Casimir bounds for V₈ as an 8-site fragment of the face-centred cubic lattice

Sites 1, 2, 4, 5, 6, 7 are V³⁺ (s = 1); sites 3, 8 are V⁴⁺ (s = 1/2). H = Σ J Sᵢ·Sⱼ over 9 bonds (model values, cm⁻¹):
J = 40 on 1–3, 2–3, 3–4, 3–6, 6–8, 7–8
J = 30 on 1–2, 5–6, 6–7
Bound E₀, the lowest of its 2916 energies, by splitting H into solvable pieces.

Bounds are rounded outwards (lower ones down, upper ones up). Gaps, the slack and its shares come from the printed numbers.

If H is a sum of pieces, E₀ is at least the sum of their lowest eigenvalues. S(A) sums the spins on the sites A, so S(A)² = Σ s(s+1) + 2Σ Sᵢ·Sⱼ. Two such spins of sizes a and b, coupled to c (written a ⊗ b → c), have S(A)·S(B) = [c(c+1) − a(a+1) − b(b+1)]/2. Images are under (1 2).

Minimizing each bond, E₀ ≥ −3×30×1×(1 + 1) − 6×40×(1/2)×(1 + 1) = −420. That would need S₆·S(3,5,7,8) = −2×1 − 2×2 = −6, below its minimum −4.

A star is a site with some of its neighbours. A linear program shares the couplings among stars:
  40 S₃·S(1,2,4,6) ≥ −40×(1/2)×(4 + 1) = −100
  30 S₆·S(5,7) ≥ −30×1×(2 + 1) = −90
  40 S₈·S(6,7) ≥ −40×(1/2)×(2 + 1) = −60
  30 S₁·S₂ ≥ −30×1×(1 + 1) = −60
So E₀ ≥ −100 − 90 − 60 − 60 = −310. No weights do better: ⟨Sᵢ·Sⱼ⟩ = −2 on 1–2, 5–6; −0.5 on 1–3, 2–3, 3–6, 6–8; −1 on 3–4, 6–7, 7–8 obeys all such inequalities at this energy. But it makes S(1,2,3)² = 4.75 + 2×(−2 − 2×0.5) = −1.25, below its minimum 0.75.

Adding triangles:
  10 S₃·S(1,4,6) ≥ −10×(1/2)×(3 + 1) = −20; likewise S₃·S(2,4,6)
  15 S(1,2,3)² ≥ 15×(1/2)×(3/2) = 11.25
  20 S₃·S(4,6) ≥ −20×(1/2)×(2 + 1) = −30
  15 S(6,7,8)² ≥ 15×(1/2)×(3/2) = 11.25
  10 S₈·S(6,7) ≥ −10×(1/2)×(2 + 1) = −15
  30 S₅·S₆ ≥ −30×1×(1 + 1) = −60
Pairs in several pieces get their full J: 30 + 10 = 40 on 1–3, 6–8, 7–8; 20 + 2×10 = 40 on 3–4, 3–6 (and pairs equivalent by symmetry). Subtract the squares' s(s+1) terms, 30×0.75 + 60×2 = 142.5. So E₀ ≥ −2×20 + 11.25 − 30 + 11.25 − 15 − 60 − 142.5 = −265.

S(A)², S(B)² and S(A)·S(B) commute, so mixed pieces are solvable too, bonded or not:
  40 S₃·S(1,2,4,6) + 3.5 S(1,2,4,6)² is least at 1/2 ⊗ 2 → 3/2: 40×(−1.5) + 3.5×6 = −39
  −7 S(1,2)·S(4,6) + 11.5 S(1,2)² − 3.5 S(4,6)² is least at 0 ⊗ 2 → 2: −7×0 + 11.5×0 − 3.5×6 = −21
  22.5 S(5,7)·S(6,8) + 3.75 S(5,7)² + 21.25 S(6,8)² is least at 2 ⊗ 3/2 → 1/2: 22.5×(−4.5) + 3.75×6 + 21.25×3.75 = 0.9375
  −7.5 S₅·S(7,8) + 2.5 S(7,8)² is least at 1 ⊗ 3/2 → 5/2: −7.5×1.5 + 2.5×3.75 = −1.875
  −15 S₈·S(5,6) + 3.75 S(5,6)² is least at 1/2 ⊗ 1 → 3/2: −15×0.5 + 3.75×2 = 0
  12.5 S₈·S(6,7) + 3.75 S(6,7)² is least at 1/2 ⊗ 1 → 1/2: 12.5×(−1) + 3.75×2 = −5
Pairs in several pieces get their full J: 23 + 7 = 30 on 1–2; 7 − 7 = 0 on 1–4, 1–6, 4–6; 22.5 + 7.5 = 30 on 5–6, 6–7; 7.5 − 7.5 = 0 on 5–7; 22.5 − 7.5 − 15 = 0 on 5–8; 42.5 + 12.5 − 15 = 40 on 6–8; 22.5 + 12.5 + 5 = 40 on 7–8. Subtract the squares' s(s+1) terms, 23.75×0.75 + 76.25×2 = 170.3125. So E₀ ≥ −39 − 21 + 0.9375 − 1.875 − 5 − 170.3125 = −236.25.

Any state's mean energy bounds E₀ from above. A collinear state with 2, 4, 6 down frustrates 1–3, 7–8 and gives −3×30 − 4×20 + 2×20 = −130. In a coupled state Sᵢ acts as gᵢS(A) (projection theorem), with g = 1 at first. Joining A to B adds the energy K times the product S(A)·S(B), where K = Σ J gᵢgⱼ over the bonds between them:
  Align S(3,5) to 3/2: g = 1/3 for s = 1/2 and 2/3 for s = 1.
  Align S(4,6) to 2: g = 1/2.
  S₁ with S₂, 1 ⊗ 1 → 0: product (0 − 2 − 2)/2 = −2, K = 30, energy −60.
  S₇ with S₈, 1 ⊗ 1/2 → 1/2: product (0.75 − 2 − 0.75)/2 = −1, K = 40, energy −40; g scales by (2 − 1)/0.75 = 4/3 and −1/3.
  S(3,5) with S(7,8), 3/2 ⊗ 1/2 → 2: product (6 − 3.75 − 0.75)/2 = 0.75, K = 0, energy 0; g scales by (3.75 + 0.75)/6 = 3/4 and 1/4.
  S(3,5,7,8) with S(4,6), 2 ⊗ 2 → 0: product (0 − 6 − 6)/2 = −6, K = 2×40×(1/4)×(1/2) + 30×(1/2)×(1/2) + 30×(1/3)×(1/2) + 40×(−1/12)×(1/2) = 125/6, energy −125.
So E₀ ≤ −60 − 40 − 125 = −225, with S = 0.

method | certified E₀ | relative gap to −227.87
9 bonds | ≥ −420.00 | 84%
+ 26 stars | ≥ −310.00 | 36%
+ 2 triangles | ≥ −265.00 | 16%
6 pieces as above | ≥ −236.25 | 3.7%
best mixed pieces found (0.2 s) | ≥ −235.46 | 3.3%
SDP, ⟨O†O⟩ ≥ 0 for O linear in the spins (22 moments, <0.1 s) | ≥ −317.98 | 40%
SDP, O quadratic (253 moments, <0.1 s) | ≥ −228.31 | 0.19%
collinear | ≤ −130.00 | 43%
coupled | ≤ −225.00 | 1.3%
diagonalization (blocks ≤ 145, <0.1 s) | −227.88 to −227.87 | 0

Uncertified ⟨Sᵢ·Sⱼ⟩, averaged over images, in the ground state (coupled state in brackets): −2.000 (−2.000) on 1–2, 0.000 (0.000) on 1–3, −0.888 (−0.750) on 3–4, −0.569 (−0.750) on 3–6, −1.612 (−1.500) on 5–6, −0.926 (−1.000) on 6–7, 0.150 (0.250) on 6–8, −0.986 (−1.000) on 7–8. The last split's slack, −227.87 + 236.25 = 8.38, divides among its pieces by how far their means in that state (from unrounded correlations) exceed their minima:
piece | mean | minimum | share with images
22.5 S(5,7)·S(6,8) + 3.75 S(5,7)² + 21.25 S(6,8)² | 3.73 | 0.9375 | 33%
12.5 S₈·S(6,7) + 3.75 S(6,7)² | −2.4 | −5 | 31%
40 S₃·S(1,2,4,6) + 3.5 S(1,2,4,6)² | −37.6 | −39 | 17%
−15 S₈·S(5,6) + 3.75 S(5,6)² | 1.1 | 0 | 13%
−7 S(1,2)·S(4,6) + 11.5 S(1,2)² − 3.5 S(4,6)² | −20.69 | −21 | 4%
−7.5 S₅·S(7,8) + 2.5 S(7,8)² | −1.70 | −1.875 | 2%

Diagonalization finds S = 0 for the ground state. It puts other total spins, led by 1, above −221.96, so at least 5.91 cm⁻¹ higher.